⁶⁷Zn in the p3/2–f5/2–p1/2 shell model with a Gaussian force, spin 5/2

⁶⁷Zn is modelled as two protons and nine neutrons outside an inert ⁵⁶Ni core, in the finite basis of the orbits 1p3/2, 0f5/2 and 1p1/2 at ε = 0, 0.8 and 1.1 MeV. They interact only through the force v exp(−r₁₂²/b²), for oscillator orbitals of length b, with v = −36, −24, 0 and 0 MeV in triplet-even, singlet-even, triplet-odd and singlet-odd states. Bound E, the lowest of the 400 levels with spin I = 5/2.

Bounds are rounded outwards (lower ones down, upper ones up). Gaps come from the printed numbers.

Diagonal elements of the interaction V, in MeV:
p3/2–p3/2, J = 0…3: −1.47, −1.39, −0.47, −2.10
p3/2–f5/2, J = 1…4: −2.56, −1.34, −0.94, −1.25 (T = 0) and 0, −0.16, −0.10, −0.66 (T = 1)
p3/2–p1/2, J = 1, 2: −2.36, −2.10 (T = 0) and 0, −0.94 (T = 1)
f5/2–f5/2, J = 0…5: −1.19, −1.39, −0.48, −0.97, −0.20, −2.03
f5/2–p1/2, J = 2, 3: −0.85, −1.76 (T = 0) and −0.57, −0.08 (T = 1)
p1/2–p1/2, J = 0, 1: −0.74, −1.68
Between J = 0 pairs in p3/2, f5/2, p1/2, V ≈ [−1.47, −0.46, −1.04; −0.46, −1.19, −0.32; −1.04, −0.32, −0.74].

Average over all determinants of protons (p3/2)², neutrons (p3/2)⁴ (f5/2)⁵. Pair counts times means of the unrounded V, isospin 0 then 1, are 5·(−1.889) + 10·(−0.636) for p3/2–p3/2, 5·(−1.343) + 25·(−0.310) for p3/2–f5/2 and 10·(−0.360) for f5/2–f5/2. With Σε = 4, this centroid, taken without regard to spin, is −29.87.

H is the sum over 55 pairs of V + (ε₁ + ε₂)/10, whose lowest eigenvalues, with their (J, T), are at least −3.436 (1, 0), −3.177 (1, 0), −2.437 (2, 0) and −2.375 (0, 1). So E ≥ 55·(−3.436) ≥ −188.98. By Sasaki's bound one pair state holds at most (11 − 1)/2 = 5 pairs, so filling the multiplets gives E ≥ 15·(−3.436) + 15·(−3.177) + 25·(−2.437) ≥ −160.12.

Minimizing ⟨H⟩ over two-body density matrices that obey necessary conditions gives a lower bound. Coupled to good angular momentum, the matrix has 63 entries, with ⟨I²⟩ = 35/4 (which fixes the spin only on average) and ⟨T²⟩ ≥ 63/4. D, Q and G require ⟨O†O⟩ ≥ 0 for O = aa, a†a† and a†a, and T1 and T2 require ⟨O†O + OO†⟩ ≥ 0 for a†a†a† and a†a†a, in blocks labelled by the rank and isospin of O. Where a row's optimum clearly violates a block not yet imposed, one is named. The last row gives up isospin averaging, to fix exactly Z = 2 valence protons.
conditions | blocks, largest size | E ≥ | gap | violated eigenvalue | time
D | 10, 5 | −110.47 | 1161% | G(1, 0): −7.0 | 30 ms
DQ | 20, 5 | −102.14 | 1031% | G(1, 0): −4.5 | 50 ms
DG | 22, 8 | −44.68 | 132% | Q(1, 0): −0.19 | 80 ms
DQG | 32, 8 | −44.30 | 126% | T2(1/2, 1/2): −0.24 | 90 ms
+T1 | 45, 22 | −41.02 | 74% | T2(1/2, 1/2): −0.16 | 0.2 s
+T2 | 60, 66 | −39.27 | 47% | – | 1 s
+sharp Z | 64, 130 | −36.67 | 6.4% | – | 15 s
From above, diagonalization (1,395 states, 0.2 s) gives −36.26. So −36.67 ≤ E ≤ −36.26 MeV, with the lower bound from the +sharp Z row, whose own certificate isn't printed. Gaps to that upper bound are shares of 6.39 MeV, the trial state's gain below the centroid.

In the trial state, the DQG certificate's squares make up its gap of 8.04 MeV (G 78%, D 21%, Q 1%). Of its 12 G blocks, these matter most. Listed, from unrounded values, are the lowest eigenvalue at the DQ optimum, the MeV lost if the block is dropped, its squares' value in the trial state, and the main transitions in its leading square.
block | eigenvalue | loss | value | transitions
(1, 0) | −4.50 | 6.7 | 0.25 | 42% f5/2→p3/2, 32% p3/2→p3/2, 8% p1/2→p1/2
(3, 0) | −3.28 | 2.0 | 0.38 | 41% f5/2→p1/2, 38% f5/2→f5/2, 10% f5/2→p3/2
(2, 0) | −3.84 | 1.9 | 0.29 | 41% f5/2→p3/2, 22% f5/2→p1/2, 14% p3/2→p1/2
(1, 1) | −1.31 | 1.6 | 3.32 | 30% p3/2→p3/2, 22% p1/2→p3/2, 21% f5/2→f5/2
(2, 1) | −0.95 | 1.0 | 1.99 | 34% p1/2→p3/2, 23% f5/2→p1/2, 16% p3/2→p3/2

The orbits' occupations (uncertified), and the number of pairs in the fullest J = 0 isotriplet:
optimum | p3/2 | f5/2 | p1/2 | pairs
DQ | 4.00 | 5.00 | 2.00 | 32.45
DQG | 4.55 | 4.38 | 2.07 | 2.41
+T1 | 4.73 | 4.51 | 1.76 | 2.03
+T2 | 5.68 | 2.89 | 2.43 | 2.06
diagonalization | 5.64 | 3.13 | 2.23 | 2.10

With ⟨H⟩ ≤ −36.26 added, the last rung proves that the lowest state has, on average, 4.93 to 5.93 nucleons in p3/2, 3.00 to 3.88 in f5/2 and 1.64 to 2.80 in p1/2. So f5/2 holds at least 1.12 fewer than the 5 of simple filling.